Raising a lower bound one Pauli string at a time: 10 electrons in 10 orbitals of cyclopentadienone with its C5–H9 bond stretched to 1.90 Å

Cyclopentadienone (C₅H₄O, SMILES O=C1C=CC=C1, with its heavy atoms numbered from the left), with its C5–H9 bond stretched from 1.08 to 1.90 Å. Bond lengths in Å: O–C2 1.20; C4–C5 1.48; C5–C6 1.33; C2–C6 1.50. We keep 10 electrons in 10 localized RHF/6-31G orbitals, and freeze the other 32. Filled in the mean field: 1 = σ(C4–C5), 2 = σ(C2–C6), 3 = π(O–C2), 4 = σ(C5–H9), 5 = π(C5–C6). Empty: 6 = σ*(C5–H9), 7 = π*(C5–C6), 8 = π*(O–C2), 9 = σ*(C2–C6), 10 = σ*(C4–C5).

We keep only the states in which each of the orbital pairs (1, 10), (2, 9), (3, 8), (4, 6) and (5, 7) holds one up and one down electron. Each electron is then a qubit, which is 0 in the first orbital of its pair and 1 in the second. Qubits 1, 2, 3, 4 and 5 are the pairs' up electrons, and 6, 7, 8, 9 and 10 their down electrons. Leaving out states can only raise the energy, so a lower bound for these qubits is not one for the whole active space. In Pauli strings, with rounded coefficients in millihartree and without its constant or any very small terms, H is defined as the average of this sum and its image under the exchange of qubits 1 ↔ 6, 2 ↔ 7, 3 ↔ 8, 4 ↔ 9 and 5 ↔ 10:
−43 X1 − 1007 Z1 + 20 X2 − 993 Z2 − 79 X3 − 450 Z3 + 44 X4 − 316 Z4 + 17 X5 − 353 Z5 + 27 X1X2 + 2 X1Z2 + 2 Z1X2 + 2 Z1Z2 − 69 X1X4 + 8 X1Z4 + 3 Y1Y4 − 3 Z1X4 + 2 Z1Z4 − 49 X1X5 + 10 X1Z5 + 3 Y1Y5 + 152 X1X6 − 11 X1Z6 + 14 Z1Z6 + 26 X1X7 + 2 X1Z7 + 2 Z1X7 − 87 X1X9 + 13 X1Z9 − 3 Z1X9 − 36 X2X3 − 14 X2Z3 + 2 Y2Y3 − 6 Z2X3 − 3 Z2Z3 − 21 X2X4 + 3 X2Z4 + 2 Y2Y4 + 46 X2X5 + 6 X2Z5 − 3 Y2Y5 + 4 Z2X5 + 152 X2X7 + 2 X2Z7 + 14 Z2Z7 − 66 X2X8 − 29 X2Z8 − 10 Z2X8 − 2 Z2Z8 − 16 X2X9 − 15 X3X4 + 2 X3Z4 − 6 Z3X4 + 17 X3X5 + 3 X3Z5 − 4 Y3Y5 + 3 Z3X5 + 3 Z3Z5 + 158 X3X8 + 96 X3Z8 + 20 Z3Z8 − 15 X3X9 + 2 X3Z9 − 6 Z3X9 + 63 X4X5 − 13 X4Z5 − 8 Z4X5 + 3 Z4Z5 + 168 X4X9 + 7 X4Z9 + 9 Z4Z9 − 82 X1X10 + 19 X1Z10 + 5 Z1X10 + 77 X2X10 + 10 X2Z10 + 2 Z2Z10 + 8 X3X10 − 5 X3Z10 + 9 Z3X10 − 2 Z3Z10 + 88 X4X10 − 20 X4Z10 − 7 Z4X10 + 3 Z4Z10 + 137 X5X10 − 20 X5Z10 + 6 Z5Z10

E₀ is the lowest eigenvalue of this H. Its energy is linear in the moments, the expectation values of Pauli strings. As H is real, we can take the state to be real, so that strings with an odd number of Y's have moment zero. We also average the state over the exchange, so that a string and its image have the same moment. Minimizing ⟨H⟩ over all values of the moments that meet a chosen set of necessary conditions is a semidefinite program, and gives a lower bound (the moment or sum-of-squares hierarchy, or bootstrap).

The conditions that we impose are:
- Box bounds: every moment is within ±1.
- The square O†O has ⟨O†O⟩ ≥ 0 for every real combination O of the operators in a chosen basis, so that their moment matrix ⟨A†B⟩ is positive semidefinite. The basis can hold 1 and any string on one or two qubits, times i if it has an odd number of Y's. Products follow from X² = Y² = Z² = 1, XY = iZ, YZ = iX and ZX = iY. A moment enters the program when it first appears in H or in a condition, so a larger basis can bring new unknowns. So we test a candidate on the known part of its matrix, leaving out the operators whose products with it are new moments.

This H is small enough to diagonalize, so we do that first. To make a trial state, we take the main kets of the exact lowest state, and optimize and round their amplitudes. This trial state, which we don't normalize, gives an upper bound. Its kets give the qubits in order, with Z = 1 on 0 and Z = −1 on 1.
ψ = 100|0000000000⟩ − 24|0001000010⟩ − 18|0000100001⟩ − 17|0010000100⟩ − 7|1000010000⟩ − 7|0100001000⟩ + 5|0001100011⟩ − 4|0000100010⟩ + 4|0011000110⟩ − 4|0001000001⟩ − 3|0010000000⟩ − 3|0000000100⟩ + 3|0010100101⟩ + 2|0001010000⟩ + 2|0000110000⟩ + 2|0010001000⟩ − 2|0000101000⟩ + 2|0100000100⟩ + 2|1000000010⟩ + 2|1001010010⟩ + 2|0101001010⟩ + 2|1000000001⟩ − 2|0100000001⟩ + |1001000000⟩ − |0010100000⟩ + |1010010100⟩ + |0110001100⟩ + |0000010010⟩ + |1000110001⟩ + |0100101001⟩ − |0000000101⟩ − |0011100111⟩
Its energy is U ≈ −3174.974, and its correlation energy, counted from its first ket, is 127. By the gap we mean U minus the lower bound, and by a gain or loss a rise or fall of the lower bound. We also use E₀ to judge our progress and decide when to stop.

We start with these operators in the basis:
Basis: 1, X1, iY1, Z1, X2, iY2, Z2, X3, iY3, Z3, X4, iY4, Z4, X5, iY5, Z5, X6, iY6, Z6, X7, iY7, Z7, X8, iY8, Z8, X9, iY9, Z9, X10, iY10, Z10
The bound is then −3191.86.

At each step we look for single operators or small groups that would rule out the current minimizer, and shortlist them, mainly by cheap estimates that use ψ. We try each candidate by solving again, and keep the one that raises the bound most per operator. Those that we show or work through are picked afterwards: the winner, and a sample that favours large gains and violations. Choices are made before rounding, and ties or very near ties are broken arbitrarily. Gains, losses and computed bounds follow from the rounded gaps, so a very small gain or loss shows as zero. Moments, matrix entries, weights and other diagnostics are each rounded from unrounded values, so they can disagree in the last digits, or show as zero when small. Numbers are computed in floating point unless they are called proved. Proved bounds are rounded outwards, and the windows between them come from the printed numbers, as do percentages. By the minimizer we mean the optimal moments, taken near their analytic centre if they aren't unique.

The dual solution is a certificate: it writes ⟨H⟩ as the bound plus nonnegative terms, such as weighted squares. A term's slack is its value in ψ, so the slacks add up to the gap and show where the bound, or ψ, falls short. In a tight certificate, an operator's square can therefore have a large weight only if the operator nearly annihilates ψ. A certificate's split into squares isn't unique, so squares that we quote in different places can come from different splits. In tables, O combines the new operators, and perhaps some already in the basis, so that its square has a negative average at the minimizer.

Step 1. The gap is 16.89. We try 30 candidates, and show 7.
Terms with most slack, taking at most one from each block: the square of X3 + X8 + 0.66 iY3 + 0.66 iY8 + … with weight 46 has 4.7.
The off-diagonal moments that lower the minimizer's energy most, relative to ψ, are ⟨X3X8⟩ = −0.38 (−0.33 in ψ; coefficient 158 in ⟨H⟩, counting every term with this moment), ⟨X4X9⟩ = −0.51 (−0.45 in ψ; coefficient 168 in ⟨H⟩) and ⟨X5X10⟩ = −0.38 (−0.35 in ψ; coefficient 137 in ⟨H⟩).
add | O | ⟨O†O⟩ | in ψ | gain
iX3Y8 | Z3 + Z8 − 0.9 Z1 − 0.9 Z6 + 0.7 iX3Y8 | −0.58 | 0.095 | 4.76
iY3X8 | Z3 + Z8 − 0.9 Z1 − 0.9 Z6 + 0.7 iY3X8 | −0.58 | 0.095 | 4.76
Y3Y8 | Z3 + Z8 + 0.7 Y3Y8 − 1.9 | −0.53 | 0.057 | 4.65
iX4Y9 | Z4 + Z9 + 0.8 iX4Y9 − 1.4 | −0.88 | 0.17 | 4.29
iY4X9 | Z4 + Z9 + 0.8 iY4X9 − 1.4 | −0.88 | 0.17 | 4.29
iZ4Y9 | iY9 + 0.7 X9 − 0.7 iZ4Y9 + 0.6 X4 | −0.45 | 0.069 | 4.50
iZ5Y10 | iY10 + 0.6 X10 − 0.6 iZ5Y10 + 0.4 X5 | −0.20 | 0.022 | 2.30
We keep iX3Y8.

Step 2. The gap is 12.13. We try 29 candidates, and show 10.
Off the diagonal, the energy is lowered most by ⟨X4X9⟩ = −0.50 (−0.45 in ψ; coefficient 168 in ⟨H⟩), ⟨X5X10⟩ = −0.380 (−0.348 in ψ; coefficient 137 in ⟨H⟩), ⟨X4X10⟩ = −0.12 (−0.07 in ψ; coefficient 88 in ⟨H⟩) and ⟨X2X7⟩ = −0.157 (−0.137 in ψ; coefficient 152 in ⟨H⟩).
The minimizer has ⟨Z4Z9⟩ = 0.47 (0.99 in ψ), ⟨Z4⟩ = 0.86 and ⟨Y4Y9⟩ = 0.50. For O = Z4 + Z9 + 0.8 Y4Y9 − 1.9,
⟨O†O⟩ = 6.25 + 2⟨Z4Z9⟩ − 7.6⟨Z4⟩ − 3.04⟨Y4Y9⟩ = 6.25 + 0.94 − 6.54 − 1.52 = −0.87, against 0.12 in ψ.
Adding Y4Y9 would bring in 8 new moments. It gains 4.01.
Other candidates:
add | O | ⟨O†O⟩ | in ψ | gain
X4X9 | Z4 + Z9 − 0.8 X4X9 − 1.9 | −0.86 | 0.12 | 4.02
iX4Y9 | Z4 + Z9 + 0.8 iX4Y9 − 1.4 | −0.88 | 0.17 | 4.28
X4Z9 | X4 + 0.7 iY4 − 0.7 X4Z9 − 0.6 iY9 | −0.45 | 0.069 | 4.39
X4Z9, iY4Z9, Z4X9 | iY4 − X4Z9 + 0.9 X4 − 0.9 iY4Z9 + 0.7 Z4X9 | −1.8 | 0.05 | 4.74
X4Z9, iY4Z9, iZ4Y9 | X4 − iY4Z9 + 0.9 iY4 − 0.9 X4Z9 − 0.7 iZ4Y9 | −1.8 | 0.05 | 4.74
iY4X9 | Z4 + Z9 + 0.8 iY4X9 − 1.4 | −0.88 | 0.17 | 4.28
iY4Z9 | iY4 + 0.7 X4 − 0.7 iY4Z9 + 0.6 X9 | −0.45 | 0.069 | 4.45
Z4X9 | X9 + 0.7 iY9 − 0.7 Z4X9 − 0.6 iY4 | −0.45 | 0.069 | 4.39
Y5Y10 | Z5 + Z10 + 0.7 Y5Y10 − 1.9 | −0.51 | 0.070 | 1.51
We keep iY4Z9.

Step 3. The gap is 7.68. We try 29 candidates, and show 9.
(a) The minimizer has ⟨Z5Z10⟩ = 0.70 (0.99 in ψ), ⟨Z5⟩ = 0.92, ⟨X5X10⟩ = −0.38 and ⟨Y5Y10⟩ = 0.38. For O = Z5 + Z10 + 0.7 iX5Y10 − 1.7,
⟨O†O⟩ = 5.38 + 2⟨Z5Z10⟩ − 1.4⟨Y5Y10⟩ − 6.8⟨Z5⟩ + 1.4⟨X5X10⟩ = 5.38 + 1.40 − 0.53 − 6.26 − 0.53 = −0.54, against 0.048 in ψ.
Adding iX5Y10 would bring in 10 new moments. It gains 1.68.
(b) The minimizer has ⟨Z2Z5⟩ = 0.966 (0.92 in ψ). For O = Z10 − 0.9 Z7 + 0.4 iY5X10,
⟨O†O⟩ = 1.97 − 1.8⟨Z2Z5⟩ − 0.8⟨Y5Y10⟩ = 1.970 − 1.739 − 0.304 = −0.073, against 0.032 in ψ.
Adding iY5X10 would bring in 10 new moments. It gains 1.68.
Gains from other candidates: Z2X5, X5Z6 and X5Z10 → 1.23; X2X7 → 0.70; X4Z9 → 0.26; iY4X9 → 0.11; X5Z10 → 1.19; Z5X10 → 1.20; iZ5Y10 → 1.15.
We keep iX5Y10.

Step 4. The gap is 6.00. We try 29 candidates, and show 8.
Off the diagonal, the energy is lowered most by ⟨X2X7⟩ = −0.157 (−0.137 in ψ; coefficient 152 in ⟨H⟩), ⟨X4X10⟩ = −0.106 (−0.073 in ψ; coefficient 88 in ⟨H⟩), ⟨X1X6⟩ = −0.154 (−0.136 in ψ; coefficient 152 in ⟨H⟩) and ⟨X4X9⟩ = −0.465 (−0.452 in ψ; coefficient 168 in ⟨H⟩).
The minimizer has ⟨Z1Z6⟩ = 0.940 (1.00 in ψ), ⟨Z1⟩ = 0.985, ⟨X1X6⟩ = −0.15 and ⟨Y1Y6⟩ = 0.16. For O = iY6 + 0.5 X6 − 0.5 iZ1Y6 + 0.2 X1,
⟨O†O⟩ = 1.54 − 2⟨Z1⟩ + 0.5⟨Z1Z6⟩ + 0.2⟨X1X6⟩ − 0.2⟨Y1Y6⟩ = 1.540 − 1.970 + 0.470 − 0.030 − 0.032 = −0.022, against 0.0060 in ψ.
Adding iZ1Y6 would bring in 11 new moments. It gains 0.71.
Other candidates:
add | O | ⟨O†O⟩ | in ψ | gain
X1Z6, iY1Z6 | X1 + iY1 − X1Z6 − iY1Z6 | −0.12 | 0.077 | 0.72
Y1Y6 | Z1 + Z6 + 0.3 Y1Y6 − 2 | −0.10 | 0.008 | 0.59
iY1Z6 | iY1 + 0.5 X1 − 0.5 iY1Z6 + 0.2 X6 | −0.022 | 0.0060 | 0.71
iX2Y7 | Z1 − Z2 + Z6 − Z7 − 0.3 iX2Y7 | −0.10 | 0.091 | 0.69
iY2X7 | Z1 − Z2 + Z6 − Z7 − 0.3 iY2X7 | −0.10 | 0.091 | 0.69
iY2Z7 | iY2 + 0.5 X2 − 0.5 iY2Z7 + 0.2 X7 | −0.023 | 0.0059 | 0.80
Z4Z10 | Z4 + Z10 − Z4Z10 − 1 | −0.16 | 0.059 | 0.07
We keep iY2Z7.

Step 5. The gap is 5.20. We try 29 candidates, and show 10.
The minimizer has ⟨Z4Z5⟩ = 0.756 (0.83 in ψ), ⟨Z4⟩ = 0.878 and ⟨Z5⟩ = 0.925. For O = Z9 + Z10 − Z9Z10 − 1,
⟨O†O⟩ = 4 + 4⟨Z4Z5⟩ − 4⟨Z5⟩ − 4⟨Z4⟩ = 4.000 + 3.024 − 3.700 − 3.512 = −0.188, against 0.036 in ψ.
Adding Z9Z10 would bring in 17 new moments. It gains 0.10.
Other candidates:
add | O | ⟨O†O⟩ | in ψ | gain
iX1Y6 | Z1 + Z6 + 0.3 iX1Y6 − 1.9 | −0.090 | 0.014 | 0.66
iY1X6 | Z1 + Z6 + 0.3 iY1X6 − 1.9 | −0.090 | 0.014 | 0.66
Y1Y6 | Z1 + Z6 + 0.3 Y1Y6 − 2 | −0.10 | 0.008 | 0.53
Z1X6 | X6 + 0.5 iY6 − 0.5 Z1X6 − 0.2 iY1 | −0.022 | 0.0060 | 0.62
iY2X7 | Z7 + 0.8 Z2 − 0.5 Z9 + 0.3 iY2X7 − 1.3 | −0.047 | 0.063 | 0.02
iZ2Y9, iZ4Y9, iZ7Y9 | iZ4Y9 − 0.5 iZ2Y9 + 0.4 iY4Z9 − 0.4 iZ7Y9 | −0.079 | 0.028 | 0.07
iY4Z7 | iY4Z9 − 0.9 iY4Z7 − 0.4 X9 | −0.082 | 0.028 | 0.03
iX4Y9 | Z9 − 0.9 Z7 + 0.4 iX4Y9 | −0.082 | 0.029 | 0.08
iY4X9 | Z4 − 0.9 Z2 + 0.4 iY4X9 | −0.082 | 0.029 | 0.06
We keep iX1Y6. The new certificate has iX1Y6 in the square of iY6 + 0.89 X6 − 0.82 iY1 + 0.1 iX1Y6 + …, with weight 61.

Step 6. The gap is 4.54. We try 29 candidates, and show 9.
Terms with most slack: the square of X6 + 0.87 X1 + 0.84 iY6 − 0.82 X9 + … with weight 97 has 1.4.
add | O | ⟨O†O⟩ | in ψ | gain
X1Z6, iY1Z6 | iY1 − iY1Z6 − 0.96 X1Z6 + 0.94 X1 + 0.3 X6 | −0.016 | 0.0041 | 0.10
Z1X6, iZ1Y6 | iY6 − iZ1Y6 − 0.96 Z1X6 + 0.94 X6 + 0.3 X1 | −0.016 | 0.0041 | 0.10
Z4Z5 | Z4 + Z5 − Z4Z5 − 1 | −0.19 | 0.036 | 0.09
iX4Y9 | Z9 − 0.9 Z7 + 0.4 iX4Y9 | −0.078 | 0.029 | 0.08
X4Z9 | iY4 + X4Z9 + 0.9 X4 + 0.9 iY4Z9 − 0.2 iY10 + 0.1 iY6 | −0.0077 | 0.010 | 0.29
iY4X9 | Z4 − 0.9 Z2 + 0.4 iY4X9 | −0.078 | 0.029 | 0.06
iZ5Y9 | iY9 + 0.8 X9 − 0.4 iY4Z9 − 0.3 iZ5Y9 + 0.1 X5 | −0.015 | 0.016 | 0.34
iY4Z10 | iY4 + 0.8 X4 + 0.4 X9 − 0.3 iY4Z10 − 0.1 iY10 | −0.012 | 0.018 | 0.34
iZ9Y10 | iY10 + 0.9 X10 + 0.3 X5 − 0.2 iZ9Y10 − 0.1 iY4 | −0.0038 | 0.015 | 0.28
We keep iZ5Y9. The new certificate has iZ5Y9 in the square of X5 + 0.91 iY5 + 0.36 X10 − 0.09 iZ5Y9 + …, with weight 161.

With 6 operators added, the bound is −3179.17 and the gap is 4.20. We stop here, because little is left to gain in this way.

To see which of the first 5 choices still matter, we take each out of the final basis in turn:
operators | gain when added | loss if removed now
iX3Y8 | 4.76 | 4.35
iY4Z9 | 4.45 | 4.44
iX5Y10 | 1.68 | 1.64
iY2Z7 | 0.80 | 0.82
iX1Y6 | 0.66 | 0.65

The sum-of-squares certificate for the conditions that we chose, rounded to rational numbers and verified in exact arithmetic, proves E₀ ≥ −3179.18. These are some of its main squares:
weight | operator | slack
485 | X7 + 0.96 iY7 + 0.16 X2 + 0.13 iY2 + … | 1.00
260 | X6 + 0.96 iY6 + 0.28 X1 − 0.22 + … | 0.67
215 | iY1 + 0.99 X1 − 0.15 iY6 + 0.2 + … | 0.37
185 | X3 + 0.93 iY3 + 0.39 X8 − 0.35 + … | 0.47
167 | X5 + 0.91 iY5 + 0.39 X10 + 0.19 X9 + … | 0.71
145 | X9 + 0.73 iY9 + 0.54 X4 + 0.32 iY4 + … | 0.63
To see why X7 and iY7 go together, note that X7|0000000000⟩ = −iY7|0000000000⟩. So this ket of ψ is annihilated by X7 + iY7. Its square averages to 0.022 in ψ, against 1.0 for X7 alone.
Note that X6|0000000000⟩ = −iY6|0000000000⟩. So this ket of ψ is annihilated by X6 + iY6. Its square averages to 0.022 in ψ, against 1.0 for X6 alone.
Note that iY1|0000000000⟩ = −X1|0000000000⟩. So this ket of ψ is annihilated by iY1 + X1. Its square averages to 0.022 in ψ, against 1.0 for iY1 alone.

With the trial state, we have proved −3179.18 ≤ E₀ ≤ −3174.97, a window of 4.21, or 3.3% of ψ's correlation energy. Our earlier diagonalization gave E₀ ≈ −3178.22, so the lower bound is off by 0.96 and the upper by 3.25.